Casimir inequalities for the spin-(1, ½, ½) Heisenberg three-leg ladder

Each cell n ∈ ℤ has spins aₙ, bₙ and cₙ of lengths 1, ½ and ½ (ħ = 1), and

H = Σₙ [4 (aₙ·aₙ₊₁ + bₙ·bₙ₊₁ + cₙ·cₙ₊₁) + 3 (aₙ·bₙ + bₙ·cₙ)].

Bound the ground-state energy per cell, e, in exact rationals by adding angular momenta.

Bounds and percentage ranges are rounded outwards (lower ends down, upper ends up). The gap and percentages come from the printed bounds.

Averaged over n, let x = ⟨aₙ·aₙ₊₁⟩, y = ⟨bₙ·bₙ₊₁⟩, z = ⟨cₙ·cₙ₊₁⟩, u = ⟨aₙ·bₙ⟩ and v = ⟨bₙ·cₙ⟩, so that e = 4x + 4y + 4z + 3u + 3v. A block here is two groups of spins, with one coupling inside each and one between them. The pairs in a group of total length A add up to [A(A + 1) − Σs(s + 1)]/2, and groups of lengths A ≥ B have a scalar product in [−B(A + 1), AB]. A block's lowest level is a linear inequality on the means, and a linear program combines these.

Single bonds give x ≥ −2, y ≥ −3/4, z ≥ −3/4, u ≥ −1 and v ≥ −3/4, so e ≥ −8 − 3 − 3 − 3 − 9/4 = −77/4 = −19.25.

Blocks of three spins:
- a₂·(a₁ + a₃) ≥ −1×(2 + 1), so x ≥ −3/2 (the last optimum had −2).
- b₂·(b₁ + b₃) ≥ −½×(1 + 1), so y ≥ −1/2 (was −3/4).
- c₂·(c₁ + c₃) ≥ −½×(1 + 1), so z ≥ −1/2 (was −3/4).
- b₁·(a₁ + c₁) ≥ −½×(3/2 + 1), so u + v ≥ −5/4 (was −7/4).
Then e = 4x + 4y + 4z + 3(u + v) ≥ −6 − 2 − 2 − 15/4 = −55/4 = −13.75. An optimal point is x = −3/2, y = −1/2, z = −1/2, u = −3/4, v = −1/2.

Blocks of four spins:
- a₂·(a₁ + b₂ + a₃) ≥ −1×(5/2 + 1), so 2x + u ≥ −7/2 (was −15/4).
- b₂·(b₁ + a₂ + b₃) ≥ −½×(2 + 1), so 2y + u ≥ −3/2 (was −7/4).
- b₂·(b₁ + c₂ + b₃) ≥ −½×(3/2 + 1), so 2y + v ≥ −5/4 (was −3/2).
- c₂·(c₁ + b₂ + c₃) ≥ −½×(3/2 + 1), so 2z + v ≥ −5/4 (was −3/2).
Then e = 2(2x + u) + (2y + u) + (2y + v) + 2(2z + v) ≥ −7 − 3/2 − 5/4 − 5/2 = −49/4 = −12.25. An optimal point is x = −3/2, y = −1/2, z = −1/2, u = −1/2, v = −1/4. Such blocks of five or six gain nothing in x, y, z, u and v alone.

All two-group blocks of up to six among seven consecutive spins (ordered a₁, b₁, c₁, a₂, …), with 15 unknowns, stay at −49/4.

From above, take products of blocks in which two groups at full length are coupled to their least total spin. The projection theorem gives the moments, and a bond between blocks has their product. Periods of 1, 2 and 3 cells were searched.
- Single spins, repeated every two cells: point a₁, c₁, b₂ up and b₁, a₂, c₂ down. Then x = −1, y = −1/4, z = −1/4, u = −1/2 and v = −1/4, so e ≤ −33/4 = −8.25.
- Pairs: nothing lower was found.
- Up to five spins: nothing lower was found.

Numerically, locally translation-invariant density matrices on 9 spins certify e ≥ −11.557 (0.6 s for the best cluster tried), and a matrix-product state of bond dimension 32 certifies e ≤ −10.925 (2 s). The gap between the rational bounds −49/4 and −33/4 is 4.00, about 37% of |e| ≈ 10.925. By the numerical bounds, the rational lower bound's own error is 17 to 34% of that gap.

The matrix-product state has x = −1.315, y = −0.341, z = −0.400, u = −0.597 and v = −0.303 (uncertified). Its excess over −49/4, which includes its own error, is the sum of each inequality's slack times its multiplier:

inequality | slack | multiplier | product
2x + u ≥ −7/2 | 0.273 | 2 | 0.546
2y + u ≥ −3/2 | 0.221 | 1 | 0.221
2y + v ≥ −5/4 | 0.265 | 1 | 0.265
2z + v ≥ −5/4 | 0.147 | 2 | 0.294

These products, from the rounded means, add up to 1.326.

With coupling J on the u and v bonds, e = 4x + 4y + 4z + Ju + Jv. Other blocks then matter too:
- b₂·(b₁ + a₂ + c₂ + b₃) ≥ −½×(5/2 + 1), so 2y + u + v ≥ −7/4.

J | optimal x, y, z, u, v | e ≥
0 to 4 | −3/2, −1/2, −1/2, −1/2, −1/4 | −10 − (3/4)J
4 to 16 | −3/2, −1/4, −1/4, −1/2, −3/4 | −8 − (5/4)J